Bounds on the charge dispersion of a superconducting island with Josephson energy −6 cos φ − 0.4 cos 2φ + 5 cos 6φ

A superconducting island has H = 4(n − g)² + V in units of its charging energy e²/2C, with V = −6 cos φ − 0.4 cos 2φ + 5 cos 6φ. The phase φ has period 2π, and n = −i d/dφ counts Cooper pairs, with no cut-off. The offset charge is g. Bound the charge dispersion, Δ, which is the ground energy at g = ½ minus that at g = 0.

Bounds, including derived ones, are rounded outwards (lower ones down, upper ones up). The relative width of Δ's interval comes from the printed numbers.

Gauging g away makes ψ periodic at g = 0 and antiperiodic at g = ½. Let E₀ be the lowest periodic level, and E₊ and E₋ the lowest even and odd antiperiodic ones, so that Δ = min(E₊, E₋) − E₀. In z = cos φ, V = 160z⁶ − 240z⁴ + 89.2z² − 6z − 4.6. Each of these states has the sign of a known function G, so μₜ = ∫zᵗ Gψ dφ are moments of a positive measure (Handy and Bessis). Write (H − E)Gh = GR, with primes for d/dz. Then ∫GRψ = 0 for h = zᵗ is their recursion, and their Hankel minors are nonnegative.
For E₀, with G = 1 and μ₀ = 1:
  R = (4z² − 4)h″ + 4zh′ + (160z⁶ − 240z⁴ + 89.2z² − 6z − 4.6 − E)h
  160μₜ₊₆ − 240μₜ₊₄ + 89.2μₜ₊₂ − 6μₜ₊₁ + [0.2(20t² − 23) − E]μₜ − 4t(t − 1)μₜ₋₂ = 0
  μ₆ = (23 + 5E + 30μ₁ − 446μ₂ + 1200μ₄)/800
  μ₇ = (3μ₁ + 5Eμ₁ + 30μ₂ − 446μ₃ + 1200μ₅)/800
  μ₈ = (149 + 15E + 90μ₁ − 1452μ₂ + 10Eμ₂ + 60μ₃ + 2708μ₄)/1600
  μ₄μ₆ − μ₅² = (23μ₄ + 5Eμ₄ + 30μ₁μ₄ − 446μ₂μ₄ + 1200μ₄² − 800μ₅²)/800 ≥ 0
For E₊, with G = cos(φ/2) and μ₀ = 1:
  R = (4z² − 4)h″ + (8z − 4)h′ + (160z⁶ − 240z⁴ + 89.2z² − 6z − 3.6 − E)h
  160μₜ₊₆ − 240μₜ₊₄ + 89.2μₜ₊₂ − 6μₜ₊₁ + [0.4(10t² + 10t − 9) − E]μₜ − 4tμₜ₋₁ − 4t(t − 1)μₜ₋₂ = 0
  μ₆ = (18 + 5E + 30μ₁ − 446μ₂ + 1200μ₄)/800
  μ₇ = (20 − 22μ₁ + 5Eμ₁ + 30μ₂ − 446μ₃ + 1200μ₅)/800
  μ₈ = (134 + 15E + 170μ₁ − 1542μ₂ + 10Eμ₂ + 60μ₃ + 2708μ₄)/1600
  μ₄μ₆ − μ₅² = (18μ₄ + 5Eμ₄ + 30μ₁μ₄ − 446μ₂μ₄ + 1200μ₄² − 800μ₅²)/800 ≥ 0
For E₋, with G = sin(φ/2) and μ₀ = 1:
  R = (4z² − 4)h″ + (8z + 4)h′ + (160z⁶ − 240z⁴ + 89.2z² − 6z − 3.6 − E)h
  160μₜ₊₆ − 240μₜ₊₄ + 89.2μₜ₊₂ − 6μₜ₊₁ + [0.4(10t² + 10t − 9) − E]μₜ + 4tμₜ₋₁ − 4t(t − 1)μₜ₋₂ = 0
  μ₆ = (18 + 5E + 30μ₁ − 446μ₂ + 1200μ₄)/800
  μ₇ = (−20 − 22μ₁ + 5Eμ₁ + 30μ₂ − 446μ₃ + 1200μ₅)/800
  μ₈ = (134 + 15E + 10μ₁ − 1542μ₂ + 10Eμ₂ + 60μ₃ + 2708μ₄)/1600
  μ₄μ₆ − μ₅² = (18μ₄ + 5Eμ₄ + 30μ₁μ₄ − 446μ₂μ₄ + 1200μ₄² − 800μ₅²)/800 ≥ 0

An h with R > 0 contradicts this, and so excludes E. For G = 1 and E = −2.9,
  h = z⁸ + 4z⁷ + 3z⁶ − 5.1z⁵ − 6z⁴ + 0.76z³ + 0.68z² − 4.18z − 3.84
  h′ = 8z⁷ + 28z⁶ + 18z⁵ − 25.5z⁴ − 24z³ + 2.28z² + 1.36z − 4.18
  h″ = 56z⁶ + 168z⁵ + 90z⁴ − 102z³ − 72z² + 4.56z + 1.36
  R = 160z¹⁴ + 640z¹³ + 240z¹² − 1776z¹¹ − 1590.8z¹⁰ + 1696.4z⁹ + 2046.7z⁸ − 546.92z⁷ − 1079.3z⁶ − 66.338z⁵ + 243.896z⁴ + 57.132z³ − 19.724z² − 4.814z + 1.088
R is positive for −1 < z < 1, with minimum 0.0095 at z ≈ 0.716. Here h < 0, so the local energy E + R/h is below E, and E₀ < −2.9.
For G = cos(φ/2) and E = −3.8,
  h = −z⁶ + 1.5z⁴ − 0.1z³ − 0.3z² + 0.2z + 0.7
  h′ = −6z⁵ + 6z³ − 0.3z² − 0.6z + 0.2
  h″ = −30z⁴ + 18z² − 0.6z − 0.6
  R = −160z¹² + 480z¹⁰ − 16z⁹ − 497.2z⁸ + 62z⁷ + 149.6z⁶ − 41.92z⁵ + 46.14z⁴ − 9.18z³ − 16.82z² + 2.24z + 1.74
R is positive for −1 < z < 1, with minimum 0.067 at z ≈ 0.900. As h > 0 too, the local energy E + R/h exceeds E, and E₊ > −3.8 (Barta).
The table has the best bounds found as more moments are used, each with an exactly checked h. Diagonalization guides the search for E.

moments up to | E₀ | E₊ | E₋ | Δ | seconds
z⁶ | [−10.5, 10.7] | [−9.5, 11.7] | [−9.6, 11.7] | ≤ 22.2 | 0.09
z⁸ | [−8.0, 2.4] | [−8.0, 2.2] | [−2.5, 7.7] | ≤ 10.2 | 0.09
z¹⁰ | [−8.0, 2.1] | [−7.8, 1.9] | [−2.0, 7.6] | ≤ 9.9 | 0.1
z¹² | [−4.2, −0.6] | [−3.6, −2.2] | [1.3, 4.1] | ≤ 2 | 0.1
z¹⁶ | [−3.13, −2.94] | [−3.07, −2.90] | [2.47, 2.64] | ≤ 0.23 | 0.2
z²⁰ | [−3.03379, −3.03280] | [−2.98910, −2.98823] | [2.5537, 2.55473] | [0.04370, 0.04556] | 0.3
z²⁴ | [−3.03337, −3.03322] | [−2.988692, −2.988647] | [2.55420, 2.55432] | [0.044528, 0.044723] | 0.4
z²⁸ | [−3.0332945, −3.0332928] | [−2.9886694, −2.9886680] | [2.5542565, 2.5542579] | [0.0446234, 0.0446265] | 0.6

The last interval for Δ has a width of 6.9×10⁻⁵ times its midpoint. At g = ½ the ground state is even about φ = 0 in this gauge, and the first excitation energy lies in [5.5429245, 5.5429273].

The same method gives Δ as the capacitance is scaled, with V and the unit of energy kept.

factor | Δ
0.5 | [0.39338, 0.39381]
1 | [0.0446234, 0.0446265]
2 | [0.001978907, 0.001978978]
3 | [0.00017857, 0.00017891]